Freezing one spin at a time: a lower bound for a complete bipartite graph of 2 and 5 sites in the Hubbard model

The seven sites have one orbital each, and the 10 bonds are 2–3, 1–3, 1–4, 1–5, 1–6, 1–7, 2–4, 2–5, 2–6 and 2–7. The Hamiltonian is H = −t Σ hᵢⱼ + Σ εᵢnᵢ + U Σ nᵢ↑nᵢ↓, where hᵢⱼ = Σσ (c†ᵢσ cⱼσ + h.c.) hops along a bond. Here t = 1 and U = 3, so energies are in units of t. The site energy εᵢ is −1 on sites 3, 4, 5, 6 and 7, and 0 elsewhere.

We bound E₀, the lowest energy of this finite lattice model with six electrons, from below using only 7×7 matrices.

Bounds are rounded outwards (lower ones down, upper ones up), unless marked “about”. Gaps and percentages come from the printed numbers.

The one-electron levels are −3.702, −1 (four times), 0 and 2.702, so six free electrons leave an open shell, with four in the four orbitals at −1. Minimizing the one-body part and the interaction separately gives about −11.40. From above, the best determinant found, with Sᶻ = 2, gives −9.7379 and a Lanczos vector of spin 2 over 1225 determinants gives E₀ ≤ −9.8678, a correlation energy of 0.1299.

Every multiplet has a state with three electrons of each spin. Write H = H↑ + H↓, where H↑ has the up spins' one-body terms and half of the interaction. The down electrons don't move in H↑ (a Falicov–Kimball model), so its minimum is found by freezing them on three sites, raising those by 1.5, and filling the lowest three levels. H↓ has the same minimum. There are 35 patterns, in 3 symmetry classes, and all were bounded in interval arithmetic in <0.01 s. A bond is cut if just one of its ends holds a frozen electron.

frozen on | equivalent patterns | bonds cut | moving electrons there | energy ≥
{1, 3, 4} | 20 | 5 | 0.24 | −5.2003
{1, 2, 3} | 5 | 8 | not unique | −5.0228
{3, 4, 5} | 10 | 6 | 0.60 | −4.6877

With {1, 3, 4} frozen, the filled levels are −3.200 and −1 (twice), and the next is −0.091. No pattern cuts fewer than its five bonds. Before rounding, the filled levels add up to the table's first energy, so E₀ ≥ 2×(−5.2003) = −10.4006. That closes 65% of the distance from −11.40 to the upper bound and leaves 410% of the correlation energy.

Nothing yet makes the frozen and the moving electrons share one density, as the two spins do at Sᶻ = 0 in any multiplet. Adding Σ wᵢ(nᵢ↑ − nᵢ↓) to H↑ and subtracting it from H↓ leaves H unchanged, and keeps the halves mirror images. A moving electron now pays wᵢ and a frozen one −wᵢ. The table gives mean densities per spin and site for the pattern above, each rounded on its own, and tuned values of w, with w₁ = 0.

equivalent sites | frozen | moving | trial state | w
1, 2 | 1/2 | 0.20 | 0.25 | 0
3, 4, 5, 6, 7 | 2/5 | 0.52 | 0.50 | 0.43

lowest patterns now | bonds cut | filled levels' sum ≥ | Σw over the pattern | energy ≥
{1, 3, 4} | 5 | −4.0917 | 0.86 | −4.9517
{3, 4, 5} | 6 | −3.6550 | 1.29 | −4.9450
{1, 2, 3} | 8 | −3.8771 | 0.43 | −4.3071

So E₀ ≥ 2×(−4.9517) = −9.9034, and the gap shrinks by 93%, to 27% of the correlation energy. For other U and electron numbers N the same steps give:

U | N | a lowest pattern at w = 0 | bonds cut | E₀ ≥ | with tuned w | E₀ ≤ (determinant)
−4 | 6 | {3, 4, 5} | 6 | −21.348 | −20.928 | −20.378
0.5 | 6 | {1, 3, 4} | 5 | −11.192 | −11.105 | −11.098
2 | 6 | {1, 3, 4} | 5 | −10.670 | −10.312 | −10.248
4 | 6 | {1, 3, 4} | 5 | −10.183 | −9.692 | −9.276
8 | 6 | {1, 3, 4} | 5 | −9.637 | −9.167 | −7.983
16 | 6 | {1, 3, 4} | 5 | −9.196 | −8.741 | −7.701
3 | 2 | {3} | 2 | −7.170 | −7.068 | −6.940
3 | 4 | {3, 4} | 4 | −8.911 | −8.814 | −8.469
3 | 8 | {1, 2, 3, 4} | 6 | −9.802 | −8.194 | −7.509
3 | 10 | {1, 2, 3, 4, 5} | 4 | −6.018 | −4.430 | −3.915
3 | 12 | {1, 2, 3, 4, 5, 6} | 2 | −0.217 | 0.027 | 0.180